Five neutrons in the 0i13/2 shell with a Gaussian force: bounds on the lowest I = 11/2 level

Five neutrons occupy one j = 13/2 orbit, a finite basis of 14 states, as in the simplest model of ¹⁸⁷Pb on a ¹⁸²Pb core. In MeV,
H = −2 n₀ − 1.4 n₂ − 0.85 n₄ − 0.59 n₆ − 0.49 n₈ − 0.47 n₁₀ − 0.51 n₁₂,
where n_J counts the pairs of angular momentum J = 0, 2, …, 12. The pair energies come, scaled and rounded, from an attraction ∝ exp(−r²/μ²) that is the same in all partial waves, with μ = 1 in units of the oscillator length. Bound E, the lowest of the seven levels with total spin I = 11/2.

Bounds are rounded outwards (lower ones down, upper ones up), and the certificate's collected terms down. Gaps and percentages come from the printed numbers.

⟨H⟩ depends only on the mean n_J ≥ 0, so minimizing it under any conditions that every state obeys bounds E from below. There are 5·4/2 = 10 pairs, so E ≥ 10·(−2) = −20. Written as a sum over pairs, I² fixes X = 6 n₂ + 20 n₄ + 42 n₆ + 72 n₈ + 110 n₁₀ + 156 n₁₂ at I(I + 1) + 5·3·j(j + 1) = 143/4 + 2925/4 = 767. These sum rules give −12.68, at n₀ = 61/12 and n₁₂ = 59/12.

The square of the rank-k multipole operator (k = 2, …, 13) can't be negative. Recoupled into pairs, it is G_k = 5 + 2 Σ R_k(J) n_J ≥ 0, with R_k(J) = −14{13/2 13/2 J; 13/2 13/2 k} (a 6j symbol). With v particles unpaired (the seniority), the quasi-spin Casimir gives n₀ = (5 − v)(11 − v)/28. The levels divide into 2 with v = 3 and 5 with v = 5, so n₀ ≤ 4/7.

Of these 13 inequalities the minimum violates seven. Each step imposes the violated one that raises the bound most. Only the closest runners-up are named, and bounds come from the unrounded minima.
1. G₁₃ ≈ 5 − 2 n₀ − 1.3 n₂ − 0.4673 n₄ − 0.0885 n₆ − 0.008 n₈ − 0.0003 n₁₀ − 3×10⁻⁶ n₁₂ is −5.17 there. Imposing G₁₃ ≥ 0 gives E ≥ −8.88, at n₀ ≈ 2.33, n₆ ≈ 3.76 and n₁₂ ≈ 3.90. In its place, G₃ (which was −8.7) would give −9.27, n₀ ≤ 4/7 would give −10.13 and G₅ (which was −9.1) would give −10.26.
2. Imposing n₀ ≤ 4/7 gives E ≥ −8.66, at n₀ = 4/7, n₂ ≈ 1.83, n₄ ≈ 3.15 and n₁₂ ≈ 4.44. In its place, G₇ (which was −2.8) would give −8.83, G₅ (which was −2.7) would give −8.83 and G₁₁ (which was −2.8) would give −8.84.
3. G₃ = 5 − (48620 n₀ + 31603 n₂ + 2105 n₄ − 19994 n₆ − 16654 n₈ + 10725 n₁₀ + 17303 n₁₂)/24310 is −2.0 there. Imposing G₃ ≥ 0 gives E ≥ −8.45, at n₀ = 4/7, n₂ ≈ 2.87, n₈ ≈ 3.25 and n₁₂ ≈ 3.31.
4. G₅ = 5 − (184756 n₀ + 39083 n₂ − 81415 n₄ − 2886 n₆ + 64614 n₈ − 60159 n₁₀ + 73931 n₁₂)/92378 is −2.28 there. Imposing G₅ ≥ 0 gives E ≥ −8.40, at n₀ = 4/7, n₂ ≈ 2.37, n₄ ≈ 0.367, n₆ ≈ 2.62 and n₁₂ ≈ 4.07.
Now all 13 hold, and G₁₃ is no longer tight. For a certificate, subtract the conditions with rounded multipliers, collect terms, and give all 10 pairs the lowest coefficient:
H ≥ H − 0.198 (4/7 − n₀) − 0.269 G₃ − 0.116 G₅ − 0.00517 (X − 767)
≥ 1.9272 − 1.0320 n₀ − 1.0323 n₂ − 1.0324 n₄ − 1.0321 n₆ − 0.9654 n₈ − 0.9956 n₁₀ − 1.0323 n₁₂
≥ 1.9272 − 10·1.0324 ≥ −8.40.
Leaving out one group at a time, the linear program falls to −10.13 without the odd-rank G_k and to −8.63 without seniority, and can spare the even-rank G_k.

Trial states in this sector bound E from above. One of greatest G₂, with n_J ≈ 0.47, 1.30, 1.76, 1.59, 0.78, 0.84, 3.26, gives E ≤ −7.63. The best I = 11/2 vector in 81 determinants (20 ms), with n_J ≈ 0.57, 1.58, 1.24, 1.21, 1.15, 1.38, 2.87, gives E ≤ −7.79. The best vector's excess of 0.61 MeV over −8.40 comes from the certificate's terms (multiplier times value in the unrounded state), led by 0.116·2.13 for G₅ (41%), 0.269·0.830 for G₃ (37%), 0.067·1.15 for n₈ (13%) and 0.0368·1.38 for n₁₀ (8%). The other 1% is rounding and smaller terms.

For O of the form a†a†a† (T1) or a†a†a (T2), the three-body terms of O†O + OO† ≥ 0 cancel, which leaves 34 matrix conditions on the n_J, of size ≤ 7. Step 4 violates 15, above all T2 at rank 7/2. That one implies −94 n₀ − 14 n₂ + 120 n₄ + 41 n₆ − 13 n₈ + 130 n₁₀ − 67 n₁₂ ≥ 0, where step 4 has −208, and this cut alone gives −8.18. With all 34, a minimum (uncertified) has n_J ≈ 0.57, 1.77, 1.08, 1.48, 0.90, 1.04, 3.16.
conditions | E ≥ | gap | time
sum rules | −12.68 | 284% | <1 ms
linear program | −8.40 | 35% | 1 ms
+ T1 | −8.40 | 35% | 20 ms
+ T2 | −7.95 | 9.3% | 40 ms
Gaps to the upper bound are shares of the 1.72 MeV of binding below −6.07, the mean energy of all states. So −7.95 ≤ E ≤ −7.79 MeV, with the lower bound from the T2 row, whose own certificate isn't printed.

Adding ⟨H⟩ ≤ −7.79 and extremizing each n_J encloses its mean in the true lowest state.
J | linear program | + T1, T2
0 | 0.00 to 0.58 | 0.20 to 0.58
2 | 0.26 to 3.42 | 1.17 to 2.24
4 | 0.00 to 4.75 | 0.24 to 2.22
6 | 0.00 to 3.92 | 0.52 to 2.51
8 | 0.00 to 3.47 | 0.29 to 1.96
10 | 0.00 to 3.68 | 0.62 to 2.42
12 | 1.18 to 4.25 | 2.17 to 3.45
An average state has n₂ = 50/91, so the lowest one has at least 2.1 times as many J = 2 pairs.